Raising a lower bound a few operators at a time: 4 electrons in 5 orbitals of the cation C[C+](F)F with its C1–C2 bond stretched to 2.25 Å

The cation C₂H₃F₂⁺ (SMILES C[C+](F)F, with its heavy atoms numbered from the left), with its C1–C2 bond stretched from 1.41 to 2.25 Å. Bond lengths in Å: C1–H7 1.09. We keep 4 electrons in 5 localized RHF/6-31G orbitals, and freeze the other 28. Filled in the mean field: 1 = σ(C1–C2), 2 = σ(C1–H7). Empty: 3 = p(C2), 4 = σ*(C1–H7), 5 = σ*(C1–C2).

Let a_p and b_p remove an up and a down electron from orbital p, and E_pq = a_p†a_q + b_p†b_q. Then H = Σ h_pq E_pq + ½ Σ (pq|rs) (E_pq E_rs − δ_qr E_ps) is defined by these rounded integrals, with h_pq = h_qp and (pq|rs) = (qp|rs) = (rs|pq). Any others are set to zero. That can drop small repulsion integrals. With that and the rounding, this H is only a model of the active space. Energies are in millihartree.
h11 = −2058, h22 = −2239, h33 = −1476, h44 = −1322, h55 = −1778, h12 = −43, h14 = −19, h15 = −55, h24 = −99, h25 = −47, h45 = −87
(11|11) = 609, (11|22) = 284, (11|33) = 495, (11|44) = 269, (11|55) = 427, (22|22) = 700, (22|33) = 198, (22|44) = 639, (22|55) = 467, (33|33) = 576, (33|44) = 190, (33|55) = 310, (44|44) = 643, (44|55) = 437, (55|55) = 568
(12|12) = 7, (13|13) = 64, (14|14) = 5, (15|15) = 103, (24|24) = 157, (25|25) = 38, (35|35) = 14, (45|45) = 25
(11|12) = 13, (11|14) = −10, (11|15) = −107, (11|24) = 45, (11|25) = 27, (11|45) = 15, (22|12) = −6, (22|14) = 20, (22|15) = 89, (22|24) = 13, (22|25) = −5, (22|45) = 3, (33|12) = 6, (33|14) = −11, (33|15) = −121, (33|24) = 21, (33|25) = 16, (33|45) = 11, (44|12) = −8, (44|14) = 20, (44|15) = 81, (44|24) = −35, (44|25) = −6, (55|12) = 10, (55|15) = 62, (55|24) = 110, (55|25) = 16
(12|14) = 3, (12|15) = 2, (12|24) = 11, (12|25) = 15, (12|45) = 10, (13|34) = −3, (13|35) = −29, (14|15) = 8, (14|24) = −8, (14|25) = 8, (14|45) = 9, (15|24) = 29, (15|45) = −4, (24|25) = 10, (24|45) = −2, (25|45) = 27

E₀ is the lowest energy of this finite-basis H for N↑ = 2 up and N↓ = 2 down electrons. Write u_p = a_p†a_p and d_p = b_p†b_p for the occupations. ⟨H⟩ is linear in the moments, the expectation values of normal-ordered products, which make up the reduced density matrices (RDMs). As H is real, we can take the state to be real, so that a product and its adjoint have the same moment. We also average every state over exchanging up and down, so that ⟨d1⟩ = ⟨u1⟩ and so on. Minimizing ⟨H⟩ over all values of the moments that meet a chosen set of necessary conditions is a semidefinite program, and gives a lower bound (the variational 2-RDM method, or bootstrap).

The N-representability conditions that we impose are:
- Sum rules: ⟨(N↑ − 2)X⟩ = ⟨(N↓ − 2)X⟩ = 0, where X is 1, a_p†a_q or b_p†b_q.
- Box bounds: a product of occupations has a moment between 0 and 1, and any other moment is within ±0.5.
- ⟨A†A⟩ ≥ 0 for each single operator A that is a product of one or two creators or annihilators.
- The square O†O has ⟨O†O⟩ ≥ 0 for every real combination O of the operators in a chosen basis, so that their moment matrix ⟨A†B⟩ is positive semidefinite. It has a block for each way of changing N↑ and N↓, up to exchanging them: a†a (with b†b and 1), a†b, aa, ba, a†a†, a†b†, a and a†. Complete blocks give the P (pair), Q (hole pair) and G (particle–hole) conditions.

This H is small enough to diagonalize, so we do that first. To make a trial state, we take the main kets of the exact lowest state, and optimize and round their amplitudes. This trial state, which we don't normalize, gives an upper bound. In its kets, pq creates the singlet pair a_p†b_q† + a_q†b_p†, and pp creates a_p†b_p†.
ψ = 200|11 22⟩ − 19|22 55⟩ − 18|11 44⟩ − 15|22 33⟩ − 6|11 55⟩ + 5|15 22⟩ − 4|15 24⟩ − 2|11 45⟩ − 2|14 25⟩ − 2|22 45⟩ + 2|44 55⟩ + |24 55⟩ + |33 44⟩
Its energy is U ≈ −6194.649, and its correlation energy, counted from its first ket, is 32. The orbitals hold 1.97, 1.98, 0.01, 0.02 and 0.02 electrons. By the gap we mean U minus the lower bound, and by a gain or loss a rise or fall of the lower bound. We also solve with complete blocks beforehand, and use that bound and E₀ to judge our progress and decide when to stop.

We start with the operators that come nearest to annihilating ψ, those whose ⟨A†A⟩ in ψ is under 0.2 times its average over all states with this number and spin:
Block a†a: all but the constant, u1, u2, a3†a1, a3†a2, a4†a1, a4†a2, a5†a1, a5†a2, d1, d2, b3†b1, b3†b2, b4†b1, b4†b2, b5†b1 and b5†b2
Block a†b: all but a3†b1, a3†b2, a4†b1, a4†b2, a5†b1 and a5†b2
Block aa: all but a2a1
Block ba: all but b1a1, b2a1, b1a2 and b2a2
Block a†a†: all but a3†a4†, a3†a5† and a4†a5†
Block a†b†: all but a3†b3†, a3†b4†, a3†b5†, a4†b3†, a4†b4†, a4†b5†, a5†b3†, a5†b4† and a5†b5†
Block a: a3, a4, a5
Block a†: a1†, a2†
The bound is then −6702.

At each step we look for single operators or small groups that would rule out the current minimizer, and shortlist them, mainly by cheap estimates that use ψ. We try each candidate by solving again, and keep the one that raises the bound most per operator. Those that we show or work through are picked afterwards: the winner, and a sample that favours large gains and violations. Choices are made before rounding, and ties or very near ties are broken arbitrarily. Gains, losses and computed bounds follow from the rounded gaps, so a very small gain or loss shows as zero. Moments, matrix entries, weights and other diagnostics are each rounded from unrounded values, so they can disagree in the last digits, or show as zero when small. Numbers are computed in floating point unless they are called proved. Proved bounds are rounded outwards, and the windows between them come from the printed numbers, as do percentages. By the minimizer we mean the optimal moments, taken near their analytic centre if they aren't unique.

The dual solution is a certificate: it writes ⟨H⟩ as the bound plus nonnegative terms, such as weighted squares. A term's slack is its value in ψ, so the slacks add up to the gap and show where the bound, or ψ, falls short. In a tight certificate, an operator's square can therefore have a large weight only if the operator nearly annihilates ψ. A certificate's split into squares isn't unique, so squares that we quote in different places can come from different splits.

Step 1. The gap is 507. We try 29 candidates, and show 11.
Slack in each block or other part of the certificate, leaving out any that rounds to zero: box bounds 479, single operators 5, a†a 7, a†b 5, aa 1, ba 5, a†b† 5.
Terms with most slack, taking at most one from each block: 314(0.5 + ⟨a2†b2†b4a4⟩) has 129; 206(0.5 + ⟨a1†b1†b5a5⟩) has 84; 116(0.5 + ⟨a1†b2†b4a5⟩) has 56.
(a) The minimizer has ⟨a1†b2†b4a4⟩ = 0.5 (0.00 in ψ; coefficient −32 in ⟨H⟩, counting every term with this moment), ⟨d1a2†a4⟩ = −0.5 (0.00 in ψ; coefficient 180 in ⟨H⟩), ⟨u1d2⟩ = 1, ⟨u1d4⟩ = 0, ⟨u4d4⟩ = 0 and ⟨d4a1†a4⟩ = 0. For O = b4a1 − b4a4 + 0.7 b2a1,
⟨O†O⟩ = ⟨u1d4⟩ + ⟨u4d4⟩ + 0.49⟨u1d2⟩ − 2⟨d4a1†a4⟩ + 1.4⟨d1a2†a4⟩ − 1.4⟨a1†b2†b4a4⟩ = 0.00 + 0.00 + 0.49 + 0.00 − 0.70 − 0.70 = −0.91, against 0.49 in ψ.
Adding b2a1 would constrain ⟨a1†b2†b4a5⟩, ⟨a1†b2†b4a4⟩, ⟨a1†b2†b5a4⟩ and ⟨d2a1†a5⟩, whose box-bound terms have slack 56 + 16 + 16 + 1 = 89. It gains 90.
(b) The minimizer has ⟨d1a1†a5⟩ = −0.5 (0.02 in ψ; coefficient −428 in ⟨H⟩), ⟨u1d1⟩ = 1 and ⟨u1d5⟩ = 0. For O = b5a1 + 0.4 b1a1,
⟨O†O⟩ = ⟨u1d5⟩ + 0.16⟨u1d1⟩ + 0.8⟨d1a1†a5⟩ = 0.00 + 0.16 − 0.40 = −0.24, against 0.18 in ψ.
Adding b1a1 would constrain ⟨a1†b1†b5a5⟩, ⟨a1†b1†b3a3⟩, ⟨a1†b1†b5a4⟩ and ⟨a1†b1†b4a4⟩, whose box-bound terms have slack 84 + 55 + 16 + 5 = 160. It gains 162.
(c) The minimizer has ⟨a2†a4⟩ = −0.5 (0.00 in ψ; coefficient −396 in ⟨H⟩), ⟨a1†a2†a5a4⟩ = 0.5 (0.01 in ψ; coefficient −84 in ⟨H⟩), ⟨u2⟩ = 1, ⟨u4⟩ = 0, ⟨u5⟩ = 0, ⟨u1u5⟩ = 0, ⟨u2u4⟩ = 0 and ⟨u4a1†a5⟩ = 0. For O = a1†a5 + u4 + 0.7 a4†a2,
⟨O†O⟩ = [⟨u5⟩ − ⟨u1u5⟩] + ⟨u4⟩ + 0.49[⟨u2⟩ − ⟨u2u4⟩] + 2⟨u4a1†a5⟩ − 1.4⟨a1†a2†a5a4⟩ + 1.4⟨a2†a4⟩ = 0.00 + 0.00 + 0.49 + 0.00 − 0.70 − 0.70 = −0.91, against 0.49 in ψ.
Adding a4†a2 would constrain ⟨a2†b2†b4a4⟩, ⟨a1†b2†b4a5⟩, ⟨a1†a2†a5a4⟩, ⟨a2†b2†b5a4⟩ and ⟨a1†b2†b4a4⟩, whose box-bound terms have slack 129 + 56 + 41 + 20 + 16 = 262. It gains 260.
Gains from other candidates: u1, a4†a2 and b4†b2 → 262; a4†a1 → 93; a4†b1 → 92; a5†b2 → 114; a2a1 → 44; b1a2 → 90; b2a2 → 195; a5†b4† → 104.
We keep a4†a2, which moves an electron from σ(C1–H7) to σ*(C1–H7). To see why b2†b4 and a4†a2 go together, note that b2†b4|11 44⟩ = a4†a2|11 22⟩. These kets have amplitudes −18 and 200 in ψ, so they cancel in b2†b4 + 0.09 a4†a2. Its square averages to 0.00063 in ψ, against 0.0086 for b2†b4 alone. The new certificate has a4†a2 in the square of b2†b4 + 0.37 b1†b5 + 0.27 a1†a5 + 0.22 a4†a2 + …, with weight 709, and its cross terms with a4†a2 supply all of the coefficient 314 of ⟨a2†b2†b4a4⟩ in ⟨H⟩.

Step 2. The gap is 247.1. We try 24 candidates, and show 12.
(a) The minimizer has ⟨a1†b2†b5a4⟩ = −0.5 (−0.01 in ψ; coefficient 32 in ⟨H⟩), ⟨u2⟩ = 0.96, ⟨u5⟩ = 0.01, ⟨u1d5⟩ = 0.01 and ⟨u2d4⟩ = 0.00. For O = a1†b5 − 0.4 a4†b2,
⟨O†O⟩ = [⟨u5⟩ − ⟨u1d5⟩] + 0.16[⟨u2⟩ − ⟨u2d4⟩] + 0.8⟨a1†b2†b5a4⟩ = 0.00 + 0.15 − 0.40 = −0.25, against 0.16 in ψ.
Adding a4†b2 would constrain ⟨a1†b2†b5a4⟩, whose box-bound term has slack 16. It gains 15.3.
(b) The minimizer has ⟨a1†b1†b4a4⟩ = −0.5 (0.00 in ψ; coefficient 10 in ⟨H⟩), ⟨a1†b1†b3a3⟩ = −0.5 (−0.07 in ψ; coefficient 128 in ⟨H⟩), ⟨u1d1⟩ = 0.93, ⟨u3d3⟩ = 0.00, ⟨u4d4⟩ = 0.00 and ⟨a3†b3†b4a4⟩ = 0.00. For O = b3a3 + b4a4 + 0.8 b1a1,
⟨O†O⟩ = ⟨u3d3⟩ + ⟨u4d4⟩ + 0.64⟨u1d1⟩ + 2⟨a3†b3†b4a4⟩ + 1.6⟨a1†b1†b3a3⟩ + 1.6⟨a1†b1†b4a4⟩ = 0.00 + 0.00 + 0.60 + 0.00 − 0.80 − 0.80 = −1.00, against 0.52 in ψ.
Adding b1a1 would constrain ⟨a1†b1†b5a5⟩, ⟨a1†b1†b3a3⟩, ⟨a1†b1†b5a4⟩ and ⟨a1†b1†b4a4⟩, whose box-bound terms have slack 84 + 55 + 16 + 5 = 160. It gains 151.0.
Gains from other candidates: u2 → 2.3; a4†a1 → 36.9; a5†a1 → 99.6; b5†b2 → 48.0; a5†b1 → 107.0; b1a2 → 16.3; b2a2 → 43.3; a3†b3† → 53.2; a4†b4† → 11.8; a4†b5† → 29.6.
We keep b1a1, which takes a pair from σ(C1–C2). The new certificate has b1a1 in the square of b5a5 + 0.62 b3a3 + 0.32 b1a1 + 0.08 b5a4 + …, with weight 326, and its cross terms with b1a1 supply all of the coefficient 206 of ⟨a1†b1†b5a5⟩ in ⟨H⟩.

In tables, O combines the new operators, and perhaps some already in the basis, so that its square has a negative average at the minimizer.

Step 3. The gap is 96.1. We try 24 candidates, and show 9.
Terms with most slack: 76(0.5 + ⟨a2†b2†b5a5⟩) has 36; the square of b2†b4 + 0.41 b1†b5 + 0.3 a1†a5 + 0.27 a4†a2 + … with weight 552 has 19; 32(0.5 + ⟨a1†b2†b5a4⟩) has 16.
The off-diagonal moments that lower the minimizer's energy most, relative to ψ, are ⟨a2†b2†b5a5⟩ = −0.5 (−0.03 in ψ; coefficient 76 in ⟨H⟩), ⟨a2†b2†b4a4⟩ = −0.17 (−0.09 in ψ; coefficient 314 in ⟨H⟩) and ⟨d2a1†a5⟩ = −0.03 (0.02 in ψ; coefficient 356 in ⟨H⟩).
The minimizer has ⟨u1d1⟩ = 0.88 (0.98 in ψ) and ⟨a1†a5⟩ = −0.01 (0.02 in ψ; coefficient −220 in ⟨H⟩). For A = a1†b1†, B = a1†b5†, C = a5†b1† and D = a3†b3†,
⟨A†A⟩ = 1 − 2⟨u1⟩ + ⟨u1d1⟩ = 0.024
⟨A†B⟩ = −⟨a1†a5⟩ + ⟨d1a1†a5⟩ = 0.025, ⟨B†B⟩ = 1 − ⟨u1⟩ − ⟨u5⟩ + ⟨u1d5⟩ = 0.047
⟨A†C⟩ = −⟨a1†a5⟩ + ⟨d1a1†a5⟩ = 0.025, ⟨B†C⟩ = ⟨a1†b5†b1a5⟩ = 0.008, ⟨C†C⟩ = 1 − ⟨u1⟩ − ⟨u5⟩ + ⟨u1d5⟩ = 0.047
⟨A†D⟩ = ⟨a1†b1†b3a3⟩ = −0.132, ⟨B†D⟩ = ⟨a1†b5†b3a3⟩ = 0.00, ⟨C†D⟩ = ⟨a1†b5†b3a3⟩ = 0.00, ⟨D†D⟩ = 1 − 2⟨u3⟩ + ⟨u3d3⟩ = 0.88
So O = A − 0.4B − 0.4C + 0.1D has ⟨O†O⟩ = −0.016, against 0.0087 in ψ.
Adding a3†b3† gains 3.8.
Other candidates:
add | O | ⟨O†O⟩ | in ψ | gain
a5†a2 | b1†b4 + 0.4 a5†a2 | −0.25 | 0.15 | 45.5
b5†b2 | a1†a4 + 0.4 b5†b2 | −0.25 | 0.15 | 40.9
a4†b1 | a2†b1 − 0.7 a2†b5 + 0.1 a4†b1 | −0.0089 | 0.017 | 1.8
a4†b2 | a1†b5 − 0.4 a4†b2 | −0.23 | 0.16 | 15.8
a5†b2 | a2†b5 − 0.5 a5†b2 | −0.23 | 0.22 | 33.8
b2a2 | b5a5 + 0.5 b2a2 | −0.25 | 0.23 | 49.5
a4†b5† | a1†b2† + 0.5 a4†b5† | −0.20 | 0.24 | 12.8
a5†b5† | a2†b2† + 0.4 a5†b5† | −0.25 | 0.14 | 41.6
We keep b2a2, which takes a pair from σ(C1–H7). Note that b4a4|11 44⟩ = b2a2|11 22⟩. These kets have amplitudes −18 and 200 in ψ, so they cancel in b4a4 + 0.09 b2a2. Its square averages to 0.000016 in ψ, against 0.0080 for b4a4 alone. The new certificate has b2a2 in the square of b4a4 + 0.51 b5a5 − 0.21 b4a2 + 0.17 b2a2 + …, with weight 429, and its cross terms with b2a2 supply all of the coefficient 76 of ⟨a2†b2†b5a5⟩ in ⟨H⟩.

Step 4. The gap is 46.6. We try 24 candidates.
Slack by part: box bounds 15.7, a†a 10.9, a†b 4.3, aa 1.3, ba 10.4, a†b† 4.0.
Terms with most slack: 32(0.5 + ⟨a1†b2†b5a4⟩) has 16; the square of b2†b4 + 0.72 b1†b5 + 0.51 a1†a5 + 0.41 u4 + … with weight 326 has 10; the square of b5a5 + 0.49 b3a3 + 0.26 b1a1 + 0.19 b4a4 + … with weight 398 has 8.
Off the diagonal, the energy is lowered most by ⟨a1†b1†b5a5⟩ = −0.17 (−0.09 in ψ; coefficient 206 in ⟨H⟩), ⟨a1†b2†b5a4⟩ = −0.5 (−0.01 in ψ; coefficient 32 in ⟨H⟩), ⟨a1†b2†b4a5⟩ = −0.13 (−0.02 in ψ; coefficient 116 in ⟨H⟩) and ⟨d2a1†a5⟩ = −0.005 (0.022 in ψ; coefficient 356 in ⟨H⟩).
As a check, we then solve for each operator not yet in block a†a, with these gains: the constant → 0.0; u1 → 0.1; u2 → 0.0; a3†a1 → 0.3; a3†a2 → 0.0; a4†a1 → 11.6; a5†a1 → 8.4; a5†a2 → 15.4; d1 → 0.1; d2 → 0.0; b3†b1 → 0.3; b3†b2 → 0.0; b4†b1 → 11.6; b4†b2 → 1.4; b5†b1 → 3.7; b5†b2 → 15.2.
And for each not yet in block a†b: a3†b1 → 0.0; a3†b2 → 0.1; a4†b1 → 1.1; a4†b2 → 12.9; a5†b1 → 15.4; a5†b2 → 2.4.
And for each not yet in block aa: a2a1 → 0.6.
And for each not yet in block ba: b2a1 → 20.2; b1a2 → 20.2.
And for each not yet in block a†b†: a3†b3† → 3.1; a3†b4† → 0.0; a3†b5† → 0.0; a4†b3† → 0.0; a4†b4† → 1.6; a4†b5† → 11.4; a5†b3† → 0.0; a5†b4† → 11.4; a5†b5† → 5.5.
The best of these is also the best of our candidates. We keep b2a1, which takes a pair from σ(C1–C2) and σ(C1–H7). The new certificate has b2a1 in the square of b4a5 + 0.43 b5a4 + 0.26 b4a1 + 0.09 b2a1 + …, with weight 411, and its cross terms with b2a1 supply all of the coefficient 32 of ⟨a1†b2†b5a4⟩ in ⟨H⟩.

If a square averages to −v at the minimizer, forcing it up to zero should raise the bound by about kv²/2, where k is its stiffness. A new operator often gains more than that, since it allows other squares too. One extra solve gives the stiffness of every square: 1/k = gᵀ(∇²Φ)⁻¹g, where g is the gradient of that average with respect to the independent moments, and Φ = −μ Σ log det is the interior-point solver's barrier, summed over the blocks and scalar inequalities, at the central path's point with μ = gap/200. These estimates can be a poor guide, so we leave them out at steps where box bounds account for much of the gap.

Step 5. The gap is 26.42. We try 31 candidates, and show 8.
Off the diagonal, the energy is lowered most by ⟨a1†b1†b5a5⟩ = −0.16 (−0.09 in ψ; coefficient 206 in ⟨H⟩), ⟨a1†b1†b3a3⟩ = −0.14 (−0.07 in ψ; coefficient 128 in ⟨H⟩) and ⟨d1a1†a5⟩ = 0.041 (0.024 in ψ; coefficient −428 in ⟨H⟩).
The minimizer has ⟨a1†b1†b5a5⟩ = −0.16 (−0.09 in ψ; coefficient 206 in ⟨H⟩) and ⟨a1†b2†b4a5⟩ = −0.06 (−0.02 in ψ; coefficient 116 in ⟨H⟩). For A = b1†b5, B = b2†b4, C = a5†a1 and D = a4†a2,
⟨A†A⟩ = ⟨u5⟩ − ⟨u1u5⟩ = 0.026
⟨A†B⟩ = −⟨a1†a4†a5a2⟩ = 0.004, ⟨B†B⟩ = ⟨u4⟩ − ⟨u2u4⟩ = 0.016
⟨A†C⟩ = ⟨a1†b1†b5a5⟩ = −0.164, ⟨B†C⟩ = ⟨a1†b2†b4a5⟩ = −0.057, ⟨C†C⟩ = ⟨u1⟩ − ⟨u1u5⟩ = 0.94
⟨A†D⟩ = ⟨a1†b2†b4a5⟩ = −0.057, ⟨B†D⟩ = ⟨a2†b2†b4a4⟩ = −0.11, ⟨C†D⟩ = −⟨a1†a4†a5a2⟩ = 0.00, ⟨D†D⟩ = ⟨u2⟩ − ⟨u2u4⟩ = 0.95
So O = A + 0.8B + 0.2C + 0.1D has ⟨O†O⟩ = −0.023, against 0.0090 in ψ.
Adding a5†a1 would give the enlarged matrix the lowest eigenvalue −0.023, whose eigenvector's square has stiffness 11000, which suggests a gain of 2.9. It gains 4.04.
Other candidates:
add | lowest eigenvector of the enlarged matrix | eigenvalue −v | eigenvector's square in ψ | k | kv²/2 | gain
u1, d2 | 0.5 u1 − 0.5 d2 − 0.4 b1†b5 + 0.4 u3 + … | −0.032 | 0.0093 | 6100 | 3.1 | 9.03
u2, d1 | 0.5 d1 − 0.5 u2 − 0.4 a1†a5 + 0.4 d3 + … | −0.032 | 0.0094 | 6100 | 3.1 | 9.07
b5†b1 | 0.7 a1†a5 + 0.6 b2†b4 + 0.2 b5†b1 + 0.2 a2†a4 + … | −0.029 | 0.018 | 7900 | 3.3 | 4.53
b5†b2 | 0.8 b1†b4 − 0.4 a1†a4 − 0.2 a2†a5 − 0.1 b5†b2 + … | −0.0038 | 0.0085 | 8300 | 0.06 | 0.16
a5†b1 | 0.9 a1†b5 + 0.3 a2†b4 + 0.2 a1†b1 − 0.2 a5†b1 + … | −0.011 | 0.0075 | 11000 | 0.67 | 1.24
b1a2 | 0.7 b5a4 + 0.7 b4a5 − 0.2 b4a4 + 0.08 b1a2 + … | −0.0064 | 0.0088 | 48000 | 1.0 | 1.16
a5†b5† | 0.8 a1†b1† + 0.5 a2†b2† − 0.2 a1†b5† + 0.2 a5†b5† + … | −0.018 | 0.012 | 16000 | 2.6 | 3.83
We keep u2 and d1. Note that d1|11 22⟩ = u2|11 22⟩. So this ket of ψ is annihilated by d1 − u2. Its square averages to 0.024 in ψ, against 1.0 for d1 alone. The new certificate has u2 in the square of d1 − 0.98 u2 − 0.97 u4 − 0.52 b1†b5 + …, with weight 326, and its cross terms with u2 supply 334 of the coefficient 356 of ⟨d2a1†a5⟩ in ⟨H⟩.

Step 6. The gap is 17.35. We try 27 candidates, and show 7.
Slack by part: a†a 7.9, a†b 1.3, aa 0.4, ba 6.3, a†b† 1.5.
Terms with most slack: the square of b2†b4 + 0.99 u4 − 0.88 d1 + 0.86 u2 + … with weight 335 has 6.6; the square of b5a5 + 0.3 b4a5 + 0.19 b1a1 + 0.18 b3a3 + … with weight 526 has 4.0.
Off the diagonal, the energy is lowered most by ⟨a1†b1†b5a5⟩ = −0.16 (−0.09 in ψ; coefficient 206 in ⟨H⟩), ⟨a1†a2†a5a4⟩ = 0.08 (0.01 in ψ; coefficient −84 in ⟨H⟩), ⟨a1†b2†b4a5⟩ = −0.06 (−0.02 in ψ; coefficient 116 in ⟨H⟩) and ⟨d2a1†a5⟩ = 0.011 (0.022 in ψ; coefficient 356 in ⟨H⟩).
add | eigenvector | −v | in ψ | k | kv²/2 | gain
u1 | 0.4 b2†b4 − 0.4 a5†a4 + 0.4 b5†b4 + 0.3 u1 + … | −0.0016 | 0.0034 | 20000 | 0.03 | 0.27
a5†a1 | 0.7 b1†b5 + 0.6 b2†b4 + 0.4 a2†a4 + 0.2 a5†a1 + … | −0.022 | 0.013 | 14000 | 3.4 | 5.87
a5†a1, b4†b2 | 0.7 b1†b5 + 0.5 a2†a4 + 0.4 b2†b4 + 0.2 a5†a1 + … | −0.032 | 0.016 | 7800 | 4.0 | 9.30
b5†b1 | 0.7 a1†a5 + 0.6 b2†b4 + 0.3 a2†a4 + 0.2 b5†b1 + … | −0.025 | 0.015 | 7300 | 2.3 | 5.78
a5†b1 | 0.9 a1†b5 + 0.3 a2†b4 − 0.2 a1†b2 − 0.2 a5†b1 + … | −0.011 | 0.0068 | 15000 | 0.91 | 1.60
b1a2 | 0.7 b5a4 + 0.7 b4a5 − 0.1 b4a4 + 0.07 b1a2 + … | −0.0050 | 0.0067 | 55000 | 0.69 | 0.61
a4†b4† | 0.9 a2†b2† − 0.2 a2†b5† − 0.2 a5†b2† + 0.09 a4†b4† + … | −0.0056 | 0.0024 | 34000 | 0.53 | 0.84
We keep a5†a1, which moves an electron from σ(C1–C2) to σ*(C1–C2). Note that b1†b5|22 55⟩ = a5†a1|11 22⟩. These kets have amplitudes −19 and 200 in ψ, so they cancel in b1†b5 + 0.095 a5†a1. Its square averages to 0.0013 in ψ, against 0.010 for b1†b5 alone.

Step 7. The gap is 11.48. We try 29 candidates, and show 12.
(a) The minimizer has ⟨a1†a2†a5a4⟩ = 0.08 (0.01 in ψ; coefficient −84 in ⟨H⟩) and ⟨u1u2⟩ = 0.964 (0.975 in ψ). For A = a1†a2† and B = a4†a5†,
⟨A†A⟩ = 1 − ⟨u1⟩ − ⟨u2⟩ + ⟨u1u2⟩ = 0.0039
⟨A†B⟩ = ⟨a1†a2†a5a4⟩ = 0.078, ⟨B†B⟩ = 1 − ⟨u4⟩ − ⟨u5⟩ + ⟨u4u5⟩ = 0.97
So O = A − 0.1B has ⟨O†O⟩ = −0.0020, against 0.0081 in ψ.
Adding a4†a5† would give eigenvalue −0.0034 and stiffness 28000, so we expect 0.16. It gains 0.19.
(b) The minimizer has ⟨a1†a2†a5a4⟩ = 0.08 (0.01 in ψ; coefficient −84 in ⟨H⟩). For A = b2†b4, B = a1†a5, C = a4†a2 and D = b5†b1,
⟨A†A⟩ = ⟨u4⟩ − ⟨u2u4⟩ = 0.012
⟨A†B⟩ = ⟨a1†b4†b2a5⟩ = 0.007, ⟨B†B⟩ = ⟨u5⟩ − ⟨u1u5⟩ = 0.018
⟨A†C⟩ = ⟨a2†b2†b4a4⟩ = −0.103, ⟨B†C⟩ = −⟨a1†a2†a5a4⟩ = −0.078, ⟨C†C⟩ = ⟨u2⟩ − ⟨u2u4⟩ = 0.98
⟨A†D⟩ = −⟨a1†a2†a5a4⟩ = −0.078, ⟨B†D⟩ = ⟨a1†b1†b5a5⟩ = −0.115, ⟨C†D⟩ = ⟨a1†b4†b2a5⟩ = 0.01, ⟨D†D⟩ = ⟨u1⟩ − ⟨u1u5⟩ = 0.97
So O = A + 0.9B + 0.2C + 0.2D has ⟨O†O⟩ = −0.024, against 0.023 in ψ.
Adding b5†b1 would give eigenvalue −0.015 and stiffness 36000, so we expect 4.1. It gains 3.54.
Gains from other candidates: the constant → 0.35; u1 → 0.35; b3†b1 → 0.03; b4†b2 → 3.43; a4†b2 and a5†b1 → 1.74; a5†b1 → 0.94; a2a1 → 0.49; a3†b3† and a5†b5† → 1.97; a4†b4† → 0.18; a4†b4† and a5†b5† → 1.06.
We keep b5†b1, which moves an electron from σ(C1–C2) to σ*(C1–C2).

Step 8. The gap is 7.94. We try 24 candidates, and show 10.
Slack by part: a†a 3.9, a†b 0.6, aa 0.2, ba 2.4, a†b† 0.8.
Terms with most slack: the square of d1 − 0.97 u4 − 0.97 u2 + 0.94 d5 + … with weight 358 has 2.8; the square of b5a5 + 0.77 b5a4 + 0.38 b5a2 + 0.36 b4a5 + … with weight 255 has 1.6.
(a) The minimizer has ⟨u1d1⟩ = 0.964 (0.983 in ψ). For A = a1†b1†, B = a3†b3†, C = a5†b5† and D = a4†b4†,
⟨A†A⟩ = 1 − 2⟨u1⟩ + ⟨u1d1⟩ = 0.0081
⟨A†B⟩ = ⟨a1†b1†b3a3⟩ = −0.079, ⟨B†B⟩ = 1 − 2⟨u3⟩ + ⟨u3d3⟩ = 0.99
⟨A†C⟩ = ⟨a1†b1†b5a5⟩ = −0.117, ⟨B†C⟩ = ⟨a3†b3†b5a5⟩ = 0.01, ⟨C†C⟩ = 1 − 2⟨u5⟩ + ⟨u5d5⟩ = 0.98
⟨A†D⟩ = ⟨a1†b1†b4a4⟩ = 0.00, ⟨B†D⟩ = ⟨a3†b3†b4a4⟩ = 0.00, ⟨C†D⟩ = ⟨a4†b4†b5a5⟩ = 0.01, ⟨D†D⟩ = 1 − 2⟨u4⟩ + ⟨u4d4⟩ = 0.99
So O = A + 0.1B + 0.1C − 0.003D has ⟨O†O⟩ = −0.011, against 0.0012 in ψ.
Adding a3†b3†, a4†b4† and a5†b5† would give eigenvalue −0.017 and stiffness 8300, so we expect 1.2. They gain 3.00, and separately they gain 0.09, 0.30 and 0.60.
(b) The minimizer has ⟨u1d5⟩ = 0.010 (0.002 in ψ) and ⟨a1†b1†b5a5⟩ = −0.117 (−0.093 in ψ; coefficient 206 in ⟨H⟩). For A = a1†b5, B = a2†b4 and C = a5†b1,
⟨A†A⟩ = ⟨u5⟩ − ⟨u1d5⟩ = 0.010
⟨A†B⟩ = −⟨a1†b4†b5a2⟩ = 0.000, ⟨B†B⟩ = ⟨u4⟩ − ⟨u2d4⟩ = 0.009
⟨A†C⟩ = −⟨a1†b1†b5a5⟩ = 0.117, ⟨B†C⟩ = −⟨a1†b2†b5a4⟩ = 0.050, ⟨C†C⟩ = ⟨u1⟩ − ⟨u1d5⟩ = 0.97
So O = A + 0.4B − 0.14C has ⟨O†O⟩ = −0.0079, against 0.0039 in ψ.
Adding a5†b1 would give eigenvalue −0.0077 and stiffness 23000, so we expect 0.68. It gains 1.21.
Gains from other candidates: the constant → 0.33; u1 → 0.33; a5†a2 → 0.78; a4†b1 → 0.02; a4†b2 and a5†b1 → 1.68; b1a2 → 0.24; a3†b3† → 0.09; a5†b5† → 0.60.
We keep a5†b1, which moves an electron from σ(C1–C2) to σ*(C1–C2) and flips its spin. Note that a1†b5|22 55⟩ = −a5†b1|11 22⟩. These kets have amplitudes −19 and 200 in ψ, so they cancel in a1†b5 − 0.095 a5†b1. Its square averages to 0.00025 in ψ, against 0.0091 for a1†b5 alone. The new certificate has a5†b1 in the square of a1†b5 + 0.43 a4†b4 − 0.23 a1†b4 − 0.12 a5†b1 + …, with weight 211, and its cross terms with a5†b1 supply 51 of the coefficient 206 of ⟨a1†b1†b5a5⟩ in ⟨H⟩.

Step 9. The gap is 6.73. We try 22 candidates, and show 9.
Off the diagonal, the energy is lowered most by ⟨a1†b1†b5a5⟩ = −0.110 (−0.093 in ψ; coefficient 206 in ⟨H⟩), ⟨d1a1†a5⟩ = 0.032 (0.024 in ψ; coefficient −428 in ⟨H⟩), ⟨a2†b2†b5a5⟩ = −0.07 (−0.03 in ψ; coefficient 76 in ⟨H⟩) and ⟨a2†b2†b4a4⟩ = −0.094 (−0.089 in ψ; coefficient 314 in ⟨H⟩).
add | eigenvector | −v | in ψ | k | kv²/2 | gain
a5†a2 | 0.6 b2†b5 + 0.5 b1†b4 + 0.4 a1†a2 + 0.08 a5†a2 + … | −0.0043 | 0.0050 | 27000 | 0.25 | 0.49
b4†b1 | 0.7 a1†a5 − 0.3 d1 + 0.3 u2 + 0.03 b4†b1 + … | −0.00037 | 0.0012 | 290000 | 0.02 | 0.10
b4†b2 | 0.7 b2†b4 + 0.6 a2†a4 + 0.2 a1†a5 + 0.07 b4†b2 + … | −0.0012 | 0.00055 | 340000 | 0.24 | 0.26
a4†b2 | 0.7 a2†b4 + 0.6 a1†b5 − 0.1 a1†b4 − 0.1 a4†b2 + … | −0.0066 | 0.0019 | 20000 | 0.44 | 0.47
a5†b2 | 0.7 a1†b2 − 0.6 a2†b5 − 0.3 a2†b1 + 0.06 a5†b2 + … | −0.0021 | 0.010 | 23000 | 0.05 | 0.08
b1a2 | 0.7 b5a4 + 0.7 b4a5 − 0.2 b4a4 + 0.04 b1a2 + … | −0.0012 | 0.0021 | 270000 | 0.19 | 0.17
a3†b3† | 0.5 a1†b1† − 0.5 a1†b5† − 0.5 a5†b1† + 0.04 a3†b3† + … | −0.00074 | 0.0053 | 24000 | 0.01 | 0.01
a3†b3†, a4†b4†, a5†b5† | 0.7 a2†b2† + 0.6 a1†b1† + 0.2 a1†b5† + 0.2 a5†b1† + … | −0.017 | 0.0027 | 8300 | 1.2 | 2.18
a5†b5† | 0.7 a2†b2† + 0.6 a1†b1† + 0.3 a1†b5† + 0.1 a5†b5† + … | −0.011 | 0.0088 | 8900 | 0.54 | 0.41
We keep a3†b3†, a4†b4† and a5†b5†.

Step 10. The gap is 4.55. We try 22 candidates, and show 7.
Slack by part: a†a 1.81, a†b 0.77, aa 0.26, ba 1.23, a†b† 0.48.
Terms with most slack: the square of u4 − 0.73 d5 − 0.71 d1 + 0.68 b2†b4 + … with weight 338 has 1.0; the square of b5a4 + 0.78 b5a5 + 0.66 b4a5 + 0.48 b5a2 + … with weight 142 has 0.8.
Off the diagonal, the energy is lowered most by ⟨d1a1†a5⟩ = 0.029 (0.024 in ψ; coefficient −428 in ⟨H⟩), ⟨a2†b2†b4a4⟩ = −0.094 (−0.089 in ψ; coefficient 314 in ⟨H⟩), ⟨a2†b2†b5a5⟩ = −0.047 (−0.029 in ψ; coefficient 76 in ⟨H⟩) and ⟨a1†b2†b5a4⟩ = −0.044 (−0.010 in ψ; coefficient 32 in ⟨H⟩).
add | eigenvector | −v | in ψ | k | kv²/2 | gain
a5†a2 | 0.6 b2†b4 + 0.5 b1†b4 + 0.4 b2†b5 + 0.07 a5†a2 + … | −0.0021 | 0.0025 | 86000 | 0.19 | 0.40
b4†b1 | 0.6 a1†a5 + 0.3 b1†b5 + 0.3 u4 + 0.03 b4†b1 + … | −0.00035 | 0.0012 | 390000 | 0.02 | 0.15
b4†b2 | 0.7 b2†b4 + 0.6 a2†a4 + 0.2 a1†a5 + 0.07 b4†b2 + … | −0.00085 | 0.00074 | 590000 | 0.21 | 0.30
b4†b2, b5†b2 | 0.6 a2†a4 + 0.5 a1†a4 + 0.4 a2†a5 + 0.2 b2†b4 + … | −0.0023 | 0.0023 | 100000 | 0.26 | 0.66
a4†b2 | 0.7 a2†b4 + 0.7 a1†b5 − 0.1 a1†b4 − 0.1 a4†b2 + … | −0.0079 | 0.0017 | 23000 | 0.72 | 0.59
a4†b5†, a5†b4† | 0.6 a2†b2† + 0.6 a1†b1† + 0.3 a1†b2† + 0.3 a2†b1† + … | −0.0029 | 0.0024 | 44000 | 0.19 | 0.33
a5†b4† | 0.7 a2†b2† + 0.6 a1†b1† + 0.2 a2†b1† + 0.04 a5†b4† + … | −0.0012 | 0.0020 | 130000 | 0.09 | 0.17
We keep a4†b2, which moves an electron from σ(C1–H7) to σ*(C1–H7) and flips its spin. The new certificate has a4†b2 in the square of a2†b4 + 0.88 a1†b5 − 0.39 a1†b4 − 0.11 a4†b2 + …, with weight 66, and its cross terms with a4†b2 supply 12 of the coefficient 32 of ⟨a1†b2†b5a4⟩ in ⟨H⟩.

Step 11. The gap is 3.96. We try 21 candidates, and show 10.
add | eigenvector | −v | in ψ | k | kv²/2 | gain
a3†a1 | 0.7 b5†b3 − 0.5 a3†a5 + 0.4 b2†b3 + 0.04 a3†a1 + … | −0.00056 | 0.00054 | 93000 | 0.01 | 0.03
a5†a2 | 0.8 b2†b4 + 0.4 b2†b5 + 0.2 b1†b4 + 0.05 a5†a2 + … | −0.0016 | 0.0014 | 240000 | 0.31 | 0.46
a5†a2, b4†b2, b5†b2 | 0.6 b2†b4 + 0.6 a2†a4 + 0.3 b2†b5 + 0.3 a2†a5 + … | −0.0024 | 0.0015 | 150000 | 0.43 | 0.83
b4†b1 | 0.5 a1†a5 − 0.4 d1 + 0.4 u2 + 0.021 b4†b1 + … | −0.00026 | 0.0011 | 1100000 | 0.04 | 0.14
b4†b2 | 0.6 b2†b4 + 0.6 a2†a4 + 0.2 a1†a5 + 0.07 b4†b2 + … | −0.0010 | 0.00084 | 630000 | 0.32 | 0.39
b4†b2, b5†b2 | 0.8 a2†a4 + 0.4 b2†b4 + 0.3 a2†a5 + 0.2 b1†b5 + … | −0.0020 | 0.0014 | 230000 | 0.46 | 0.81
a5†b2 | 0.8 a2†b4 + 0.3 a2†b5 − 0.3 a1†b1 − 0.05 a5†b2 + … | −0.0011 | 0.0011 | 100000 | 0.06 | 0.11
b1a2 | 0.7 b5a4 + 0.7 b4a5 − 0.3 b4a4 + 0.03 b1a2 + … | −0.00049 | 0.0013 | 490000 | 0.06 | 0.05
a4†b5† | 0.7 a2†b2† + 0.6 a1†b1† + 0.2 a5†b2† + 0.04 a4†b5† + … | −0.0012 | 0.0016 | 270000 | 0.19 | 0.23
a4†b5†, a5†b4† | 0.7 a2†b2† + 0.6 a1†b1† + 0.1 a1†b2† + 0.1 a2†b1† + … | −0.0025 | 0.0017 | 110000 | 0.34 | 0.42
We keep a5†a2, which moves an electron from σ(C1–H7) to σ*(C1–C2).

Step 12. The gap is 3.50. We try 20 candidates, and show 8.
add | eigenvector | −v | in ψ | k | kv²/2 | gain
u1 | 0.6 u5 + 0.4 u1 − 0.4 d5 + 0.3 b2†b4 + … | −0.0010 | 0.00062 | 84000 | 0.04 | 0.14
a3†a1 | 0.7 b5†b3 − 0.5 a3†a5 + 0.3 b2†b3 + 0.04 a3†a1 + … | −0.00043 | 0.00060 | 140000 | 0.01 | 0.03
a4†a1 | 0.6 b2†b4 − 0.3 b1†b5 + 0.3 d1 − 0.023 a4†a1 + … | −0.00034 | 0.00085 | 940000 | 0.05 | 0.16
d2 | 0.5 d2 − 0.4 u2 − 0.4 d5 + 0.4 u5 + … | −0.0017 | 0.00057 | 28000 | 0.04 | 0.14
b4†b2 | 0.7 b2†b4 + 0.6 a2†a4 + 0.2 a1†a5 + 0.07 b4†b2 + … | −0.00089 | 0.00054 | 690000 | 0.27 | 0.35
a4†b1 | 0.7 a1†b5 − 0.4 a2†b4 + 0.4 a1†b1 − 0.03 a4†b1 + … | −0.00072 | 0.00070 | 160000 | 0.04 | 0.05
b1a2 | 0.6 b5a4 + 0.6 b4a5 − 0.4 b4a4 + 0.03 b1a2 + … | −0.00064 | 0.00093 | 350000 | 0.07 | 0.06
a4†b5† | 0.9 a1†b1† + 0.4 a2†b2† + 0.1 a5†b2† + 0.03 a4†b5† + … | −0.00067 | 0.00091 | 360000 | 0.08 | 0.13
We keep b4†b2, which moves an electron from σ(C1–H7) to σ*(C1–H7).

Step 13. The gap is 3.15. We try 19 candidates, and show 8.
Terms with most slack: the square of u4 − 0.98 d5 − 0.92 d1 + 0.89 u2 + … with weight 219 has 1.0; the square of b2a4 − 0.94 b4a2 + 0.65 b5a5 + 0.55 b4a5 + … with weight 159 has 0.26.
Off the diagonal, the energy is lowered most by ⟨d1a1†a5⟩ = 0.028 (0.024 in ψ; coefficient −428 in ⟨H⟩), ⟨a2†b2†b5a5⟩ = −0.044 (−0.029 in ψ; coefficient 76 in ⟨H⟩), ⟨d1a2†a4⟩ = −0.006 (0.000 in ψ; coefficient 180 in ⟨H⟩) and ⟨a1†b1†b5a5⟩ = −0.098 (−0.093 in ψ; coefficient 206 in ⟨H⟩).
add | eigenvector | −v | in ψ | k | kv²/2 | gain
1 | 0.5 d5 + 0.4 u2 + 0.3 d4 − 0.5 + … | −0.00072 | 0.00031 | 160000 | 0.04 | 0.08
u1 | 0.5 u5 + 0.4 u1 − 0.4 d5 − 0.3 b1†b5 + … | −0.0010 | 0.00059 | 72000 | 0.04 | 0.08
d2 | 0.5 d2 − 0.4 u2 − 0.4 d5 + 0.4 u5 + … | −0.0017 | 0.00055 | 31000 | 0.04 | 0.08
b4†b1 | 0.6 a2†a4 − 0.4 a1†a5 + 0.3 d1 − 0.021 b4†b1 + … | −0.00027 | 0.00069 | 970000 | 0.04 | 0.12
a3†b1 | 0.7 a5†b3 + 0.5 a3†b5 + 0.3 a1†b3 − 0.04 a3†b1 + … | −0.00047 | 0.00052 | 280000 | 0.03 | 0.05
a4†b1 | 0.7 a1†b5 − 0.4 a2†b4 + 0.4 a1†b1 − 0.03 a4†b1 + … | −0.00065 | 0.00059 | 220000 | 0.05 | 0.06
b1a2 | 0.6 b5a4 + 0.6 b4a5 − 0.4 b4a4 + 0.03 b1a2 + … | −0.00064 | 0.00086 | 280000 | 0.06 | 0.05
a4†b5† | 0.8 a1†b1† + 0.5 a2†b2† + 0.1 a5†b5† + 0.03 a4†b5† + … | −0.00066 | 0.00084 | 410000 | 0.09 | 0.13
We keep a4†b5†, which puts a pair into σ*(C1–H7) and σ*(C1–C2).

With 16 operators added, the bound is −6197.67 and the gap is 3.02. We stop here, because little is left to gain in this way.

To judge what completing one block would gain, we can add up kv²/2 over the negative eigenvectors that it would have at the last minimizer:
block | lowest eigenvalue | Σ kv²/2 | gain
a†a | −0.0023 | 0.15 | 0.27
a†b | −0.00062 | 0.06 | 0.10
aa | −0.000023 | <0.01 | 0.00
ba | −0.00065 | 0.07 | 0.05
a†a† | 0.0020 | 0 | 0.00
a†b† | −0.00059 | 0.07 | 0.11
Completing every block, which gives all of P, Q and G, would leave a gap of 2.484. Adding the T1 and T2 conditions as well, ⟨O†O + OO†⟩ ≥ 0 for every cubic O, would leave 0.342.

To see which of the first 12 choices still matter, we take each out of the final basis in turn:
operators | gain when added | loss if removed now
a4†a2 | 260 | 0.69
b1a1 | 151.0 | 5.23
b2a2 | 49.5 | 2.26
b2a1 | 20.2 | 0.27
u2, d1 | 9.07 | 4.54
a5†a1 | 5.87 | 0.61
b5†b1 | 3.54 | 0.52
a5†b1 | 1.21 | 0.49
a3†b3†, a4†b4†, a5†b5† | 2.18 | 2.27
a4†b2 | 0.59 | 0.76
a5†a2 | 0.46 | 0.31
b4†b2 | 0.35 | 0.35

The sum-of-squares certificate for the conditions that we chose, rounded to rational numbers and verified in exact arithmetic, proves E₀ ≥ −6197.68. These are some of its main squares:
weight | operator | slack
775 | b2†b4 + 0.4 a2†a4 + 0.14 b1†b5 − 0.13 d3 + … | 0.32
404 | b3a3 + 0.22 b5a5 + 0.11 b1a1 − 0.07 b1a5 + … | 0.07
348 | b5a5 + 0.19 b4a4 + 0.18 b5a1 + 0.18 b1a5 + … | 0.17
261 | a1†b1† − 0.13 a1†b5† − 0.1 a5†b1† + 0.1 a2†b2† + … | 0.19
236 | d5 − 0.99 u4 + 0.88 d1 − 0.84 u2 + … | 0.94
205 | a2†b2† − 0.16 a2†b4† − 0.14 a4†b2† − 0.11 a2†b5† + … | 0.17
Since b2†b4 takes an electron from the nearly empty σ*(C1–H7), it nearly annihilates ψ, and its square averages to only 0.0086 there.

With the trial state, we have proved −6197.68 ≤ E₀ ≤ −6194.64, a window of 3.04, or 10% of ψ's correlation energy. Our earlier diagonalization gave E₀ ≈ −6194.99, so the lower bound is off by 2.69 and the upper by 0.35.